A particle in a convex heptagon

The vertices are A(0, 0), B(3, 0), C(8, 1), D(10, 4), E(9, 5), F(7, 6) and G(0, 7). Bound the lowest eigenvalue λ of the continuum −∇² with hard walls.

Bounds are rounded outwards (lower ones down, upper ones up), and mean energies are rounded up. Gaps and errors come from the printed bounds.

Each side has a linear function d that vanishes on it, and a point's distance from it is d/|∇d|.

side | function | length | value at (4, 3) | length/distance
AB | d₁ = y | 3 | 3 | 1
BC | d₂ = 5y + 3 − x | √26 | 14 | 13/7
CD | d₃ = 2y + 22 − 3x | √13 | 16 | 13/16
DE | d₄ = 14 − x − y | √2 | 7 | 2/7
EF | d₅ = 19 − x − 2y | √5 | 9 | 5/9
FG | d₆ = 49 − x − 7y | 5√2 | 24 | 25/12
GA | d₇ = x | 7 | 4 | 7/4

The area is S = 53.5, the perimeter P = 29.426, and the last column adds up to Q = 8.3442. As 7d₂ + 5d₆ + 12d₇ = 266, the inradius is R ≤ 266/(7√26 + 25√2 + 12) ≤ 3.203. With j = 2.4048255… the first zero of J₀, the classical inequalities for convex regions give:

name | inequality | bound
Hersch | λ ≥ (π/2R)² | 0.2405
Makai | λ ≥ (πP/4S)² | 0.1866
Faber–Krahn | λ ≥ πj²/S | 0.3395
Pólya–Szegő | λ ≤ j²Q/2S | 0.4510
Pólya | λ ≤ (πP/2S)² | 0.7465

Next, |∇ψ|² = (∂yψ)² + (∂xψ)². The longest chords in these directions are 7×(0, 1) (between G and A) and 10×(1, 0) (between D and (0, 4)). On a chord t×v, the squared derivative along v costs at least π²/t², so λ ≥ π²(1/49 + 1/100) ≥ 0.3001.

Barta's bound is the infimum of −∇²φ/φ for a positive φ. With φ = d₁^0.55 d₂^0.45 d₃^0.65 d₄^0.4 d₅^0.05 d₆^0.9 d₇ that ratio is

0.2475/d₁² + 6.435/d₂² + 2.9575/d₃² + 0.48/d₄² + 0.2375/d₅² + 4.5/d₆² − 2.475/(d₁d₂) − 1.43/(d₁d₃) + 0.44/(d₁d₄) + 0.11/(d₁d₅) + 6.93/(d₁d₆) − 7.605/(d₂d₃) + 1.44/(d₂d₄) + 0.405/(d₂d₅) + 27.54/(d₂d₆) + 0.9/(d₂d₇) − 0.52/(d₃d₄) + 0.065/(d₃d₅) + 12.87/(d₃d₆) + 3.9/(d₃d₇) − 0.12/(d₄d₅) − 5.76/(d₄d₆) + 0.8/(d₄d₇) − 1.35/(d₅d₆) + 0.1/(d₅d₇) + 1.8/(d₆d₇).

Exact Bernstein coefficients on 27 triangles show it to be at least 0.304. At (4, 2.9), where d = (2.9, 13.5, 15.8, 7.1, 9.2, 24.7, 4), it is 0.3050. This bound is below Faber–Krahn's.

Crouzeix–Raviart elements prove λ₂ ≥ 0.773, so Temple's bound is mean − variance/(0.773 − mean). The trial states are d₁d₂d₃d₄d₅d₆d₇ times a polynomial. The mean energy and variance below belong to the polynomial that is best for Temple, and Rayleigh's upper bound has its own.

degree | terms | mean | variance | Temple | Rayleigh | gap/Rayleigh | time
0 | 1 | 0.5405 | 0.242 | no bound | 0.5405 | – | 7 ms
1 | 3 | 0.4586 | 0.11909 | 0.0798 | 0.4456 | 82% | 8 ms
2 | 6 | 0.4728 | 0.10759 | 0.1144 | 0.4255 | 73% | 10 ms
4 | 15 | 0.4819 | 0.08502 | 0.1898 | 0.4071 | 53% | 20 ms
6 | 28 | 0.4742 | 0.07211 | 0.2328 | 0.4013 | 42% | 30 ms
8 | 45 | 0.4626 | 0.06337 | 0.2584 | 0.3991 | 35% | 60 ms

Lehmann–Goerisch with 856 quintic finite-element functions gives 0.3972980 ≤ λ ≤ 0.3972985. Measured from the latter, Temple's error at degree 8 is about 77 times Rayleigh's. At B, with 168.7°, ψ grows as r^1.07, but these polynomials as r².